Diffusion coefficient of a generalized exclusion process with up to 3 particles a site

Each site of an infinite chain holds 0 to 3 particles. Strings of adjacent sites change at these rates:
10 ⇌ 01: 4 both ways
11 ⇌ 02: 1 both ways
12 ⇌ 03: 2 both ways
20 ⇌ 11: 1 both ways
21 ⇌ 12: 3 both ways
22 ⇌ 13: 4 both ways
30 ⇌ 21: 2 both ways
31 ⇌ 22: 4 both ways
32 ⇌ 23: 2 both ways
In equilibrium the sites are independent, and 0, 1, 2, 3 have probabilities 1/4, 1/4, 1/4, 1/4. Particles are conserved, so there is no gap: if nothing else is conserved, hydrodynamics predicts that a wave of small wave number k relaxes at the rate Dk². Bound the Green–Kubo coefficient D.

Bounds are rounded outwards (lower ones down, upper ones up). Percentages come from the printed bounds, and the one after “at least” is rounded down.

The density is 3/2, and the particle number's variance per site is χ = 5/4. By the Varadhan–Spohn formula, Dχ is the infimum of ΣPc(d + δG)². The sum is over the forward moves, of probability P, rate c and particle displacement d, and δG is the change in any weighted count G of local patterns. G = 0 gives Dχ ≤ (1/16)(4) + (1/16) + (1/16)(2) + (1/16) + (1/16)(3) + (1/16)(4) + (1/16)(2) + (1/16)(4) + (1/16)(2) = 23/16, so D ≤ 23/20.

Upper bounds. Let N count a pattern, with * for any site. Scaling one count optimally removes b²/A, where b = ΣPc·d·δG and A = ΣPc·δG². For G = N(13) − N(31), the flux Pc splits by (d, δG) as (1, −2): 5/256, (1, −1): 7/32, (1, 0): 189/256, (1, 1): 57/128, (1, 2): 1/64. The distinct gains from a pattern of up to 2 sites that contains no 0, alone or less its mirror image:
G | b | A | D ≤
N(12) | 3/64 | 39/64 | 1.148
N(13) | 7/64 | 5/8 | 1.135
N(12) − N(21) | 3/32 | 63/64 | 1.143
N(13) − N(31) | 7/32 | 103/128 | 1.103
Together, N(13) − N(31), N(12) − N(21) and N(23) − N(32) have A = [[103,−63,−62], [−63,126,63], [−62,63,91]]/128 and b = (7/32, 3/32, 0). The weights −A⁻¹b = (−460/831, −0.281, −152/831) remove b·A⁻¹b, and give D ≤ 1.033.

Lower bounds. Take other reversible rates a, of either sign, on the same moves, such that forward minus backward rates in a window equal h(window less its last site) − h(window less its first). Then ΣPa·δG = 0 for every G, and Cauchy–Schwarz gives Dχ ≥ (ΣPad)²/Σ(Pa²/c).
With each rule padded to 2 sites, take a = 2 for 10→01, 3 for 11→02, 9 for 12→03, 3 for 20→11, 10 for 21→12, 7 for 22→13, 9 for 30→21, 7 for 31→22, 6 for 32→23. Then h = 2[1] + 3[2] + 9[3], where brackets test a pattern. So Dχ ≥ (7/2)²/(1055/96), and D ≥ 0.8917.

Optimizing over all patterns, or all such rates, within a window:
sites | independent choices of a | D ≥ | D ≤ | seconds
2 | 3 | 0.8917 | 1.033 | 0.01
3 | 3 | 0.8917 | 1.021 | 0.07
4 | 24 | 1.000 | 1.020 | 1
5 | 78 | 1.005 | – | 2

So 1.005 ≤ D ≤ 1.020, a width of 1.5% of the upper bound. The uncorrelated estimate G = 0 is too high by at least 12%. With the same rates at other densities (a on 4 sites, G on 3):
density | bound from G = 0 | D ≥ | D ≤
51/410 | 2.746 | 2.714 | 2.720
9/20 | 1.600 | 1.461 | 1.484
51/20 | 1.545 | 1.518 | 1.522
1179/410 | 1.893 | 1.890 | 1.892